An infinite checkered ladder of BSb, with a cell of 8.4 bohr and model ions

The chain runs along x with period a = 8.4 bohr, and each cell holds B at (0, 2.1, 0), (1/2, −2.1, 0) and Sb at (0, −2.1, 0), (1/2, 2.1, 0), given as (x/a, y, z) with y and z in bohr. The atoms are clamped model ions, with Z = 3, r_c = 0.9 for B, and Z = 5, r_c = 1.05 for Sb. They repel as point charges, and attract an electron by −Z[erf(2r/r_c + 2) + erf(2r/r_c − 2)]/2r. Electrons, N = 16 per cell, move in all of three-dimensional space with kinetic energy p²/2 and repulsion 1/r (atomic units). Bound the ground-state energy per cell, e, in the limit of long periodic supercells. Then do the same for a second geometry (alternating linear chain), with N = 8. That chain runs along x with period a = 8 bohr, and each cell holds B at (0, 0, 0) and Sb at (1/2, 0, 0), given as (x/a, y, z) with y and z in bohr.

Bounds are rounded outwards (lower ones down, upper ones up). Gaps, percentages and bounds on energy differences come from the printed numbers.

From below. Replace the repulsion by erf(r/s)/r with s = 1.8, which is smaller and has a positive Fourier transform. Its energy then lies above its tangent at any reference charge (Onsager). Neutralize each ion by Gaussian clouds ∝ exp(−r²/w²), with the charges B 3 (w = 2); Sb 5 (w = 2). The electrons become independent, and a cloud of charge q adds q erf(r/√(w² + s²))/r to its ion's potential, which makes it short-ranged:

r | 0.5 | 1 | 2 | 3 | 5
B | 0.62 | −0.67 | −0.44 | −0.11 | −0.0052
Sb | 1.4 | −0.23 | −0.72 | −0.19 | −0.0086

The constants per cell are −N/(s√π) = −5.015 for the electrons' self-energy, −11.443 for the clouds', and 1.781 from the leftover repulsions Σqq′ erfc(d/√(w² + w′² + s²))/d between sites at distance d. They come from these pairs, at unrounded d:

pair | d | number per cell | energy
B–Sb | 4.200 | 6 | 1.638
B–B | 5.940 | 2 | 0.037
Sb–Sb | 5.940 | 2 | 0.103
Sb–Sb | 8.400 | 2 | 0.002
others | – | – | 0.001

Neumann walls can only lower the levels, so cut space at a centred tube of cross-section 16 × 11. Outside it the potential exceeds −0.012, so nothing there lies below the Fermi level, −0.0801. Each screened ion's potential is negative from the walls on, so adding its mirror images lowers the potential inside and makes it periodic. Those bands are certified with 3969 cosine and plane waves, where a Schur complement for the others costs 0.0022, and on 17 k-points, where concavity in k costs 0.0039. With both allowances they sum to at least −4.606, and the occupied ones, with all but the farthest waves' part of that complement, are:

band | parity | near k = 0 | sampled range | electrons | energy
1 | even in z | −0.590 | −0.590 to −0.522 | 2 | −1.135
2 | even in z | −0.422 | −0.522 to −0.418 | 2 | −0.904
3 | even in z | −0.332 | −0.404 to −0.332 | 2 | −0.753
4 | even in z | −0.300 | −0.353 to −0.233 | 2 | −0.579
5 | even in z | −0.207 | −0.232 to −0.139 | 2 | −0.375
6 | even in z | −0.190 | −0.196 to −0.119 | 2 | −0.324
7 | odd in z | −0.194 | −0.194 to −0.130 | 2 | −0.345
8 | odd in z | −0.083 | −0.130 to −0.079 | 1.76 | −0.163
9 | even in z | −0.094 | −0.094 to 0.026 | 0.24 | −0.022
The energies total −4.600. Concavity, the farthest waves and rounding take off another 0.006.

From above. Take Bloch orbitals that vanish on the walls (3462 waves, periodic parts frozen around each of 6 k-points). Confining the electric field to the tube can only raise its energy (Thomson), which bounds the electrostatics by an Ewald sum over mirror images, whose cores only repel. The freezing damps exchange at separation r by no more than a factor 1 − (r/27)², and what lies beyond is negative and dropped.

trial state | kinetic | ions and Hartree ≤ | exchange ≤ | e ≤ | time
unpolarized | 5.750 | −16.970 | −4.035 | −15.25 | 4 s

The lower bound depends on the clouds as follows, each with its own s. The sums list the three constants in the order above, and gaps are relative to the trial state's exchange energy.

clouds | s | constants + bands | e ≥ | gap to −15.25, over 4.035 | time
points (w = 0) | 2.5 | −3.611 − 15.346 + 0.384 − 2.952 | −21.53 | 156% | 7 s
B 3 (w = 2); Sb 5 (w = 2) | 1.8 | −5.015 − 11.443 + 1.781 − 4.606 | −19.29 | 100% | 6 s

At fixed clouds, s trades two losses, measured here in the best trial state: the dropped repulsion erfc(r/s)/r, mirror images included, and the energy of the density's fluctuations about its mean.

s | dropped repulsion | fluctuations | constants + bands | e ≥
0.81 | 0.352 | 7.41 | −11.144 − 13.040 + 0.982 − 0.944 | −24.15
1.3 | 0.938 | 3.57 | −6.944 − 12.325 + 1.289 − 2.115 | −20.10
1.8 | 1.84 | 2.02 | −5.015 − 11.443 + 1.781 − 4.606 | −19.29
2.2 | 2.77 | 1.39 | −4.103 − 10.707 + 2.314 − 7.232 | −19.73
2.7 | 4.13 | 0.930 | −3.343 − 9.811 + 3.146 − 10.970 | −20.98

The walls can also be moved in. The spreads are the electrons' uncertified rms y and z.

tube | potential outside ≥ | e ≥ (Neumann) | spread | e ≤ (Dirichlet) | spread
12 × 7 | −0.31 | −20.59 | some at the floor | −14.61 | 2.48, 1.26
14 × 9 | −0.065 | −19.36 | 2.45, 1.50 | −15.14 | 2.52, 1.42
16 × 11 | −0.012 | −19.29 | 2.42, 1.49 | −15.25 | 2.55, 1.49

So −19.29 ≤ e ≤ −15.25, a gap of 0.253 per electron. Per cell it is 100% of the trial exchange energy and 26% of the upper bound's size. Narrowing the tube to 12 × 7 costs 1.30 below and 0.64 above, and there the proved floor outside, which is not sharp, limits the Fermi level. At s = 1.8 the two losses make up 45.5% and 50.0% of the gap, and the band sum's allowances 0.2%, which leaves 4.3% for the rest.

The second chain. With s = 1.9 and the clouds B 1.7 (w = 1.7) + 1.3 (w = 2.6); Sb 2.8 (w = 2) + 2.2 (w = 2.1), the pair terms include 0.803 from 2 B–Sb at 4.000, 0.002 from 1 B–B at 8.000 and 0.003 from 1 Sb–Sb at 8.000. In a tube of 11 × 11, the floor outside is −0.0093 and the bands fill to −0.134:

band | parity | near k = 0 | sampled range | electrons | energy
1 | even in y, even in z | −0.540 | −0.540 to −0.482 | 2 | −1.035
2 | even in y, even in z | −0.293 | −0.448 to −0.293 | 2 | −0.745
3 | even in y, odd in z | −0.174 | −0.174 to −0.129 | 1.78 | −0.281
4 | odd in y, even in z | −0.174 | −0.174 to −0.129 | 1.78 | −0.281
5 | even in y, even in z | −0.173 | −0.173 to 0.061 | 0.44 | −0.073
The energies total −2.415. Concavity, the farthest waves and rounding take off another 0.002.

trial state | kinetic | ions and Hartree ≤ | exchange ≤ | e ≤ | time
unpolarized | 2.825 | −8.441 | −1.941 | −7.55 | 3 s

clouds | s | constants + bands | e ≥ | gap to −7.55, over 1.941 | time
points (w = 0) | 2.7 | −1.672 − 7.105 + 0.271 − 2.016 | −10.53 | 154% | 2 s
B 3 (w = 2); Sb 5 (w = 2.1) | 1.9 | −2.376 − 5.491 + 0.776 − 2.419 | −9.51 | 101% | 3 s
B 1.7 (w = 1.7) + 1.3 (w = 2.6); Sb 2.8 (w = 2) + 2.2 (w = 2.1) | 1.9 | −2.376 − 5.525 + 0.808 − 2.417 | −9.51 | 101% | 3 s

s | dropped repulsion | fluctuations | constants + bands | e ≥
0.85 | 0.180 | 3.52 | −5.310 − 6.348 + 0.500 − 0.563 | −11.73
1.3 | 0.425 | 1.84 | −3.472 − 6.032 + 0.602 − 1.101 | −10.01
1.9 | 0.900 | 0.960 | −2.376 − 5.525 + 0.808 − 2.417 | −9.51
2.4 | 1.39 | 0.623 | −1.881 − 5.086 + 1.039 − 3.801 | −9.73
2.8 | 1.83 | 0.463 | −1.612 − 4.749 + 1.254 − 4.984 | −10.10

tube | potential outside ≥ | e ≥ (Neumann) | spread | e ≤ (Dirichlet) | spread
7 × 7 | −0.19 | −9.89 | 1.52, 1.52 | −7.06 | 1.27, 1.27
9 × 9 | −0.044 | −9.57 | 1.52, 1.52 | −7.46 | 1.40, 1.40
11 × 11 | −0.0093 | −9.51 | 1.50, 1.50 | −7.55 | 1.42, 1.51

So −9.51 ≤ e ≤ −7.55, a gap of 0.245 per electron. Per formula unit (2 in the first cell and 1 in the second), the second energy minus the first lies between −1.89 and 2.10, though the upper bounds alone differ by 0.08.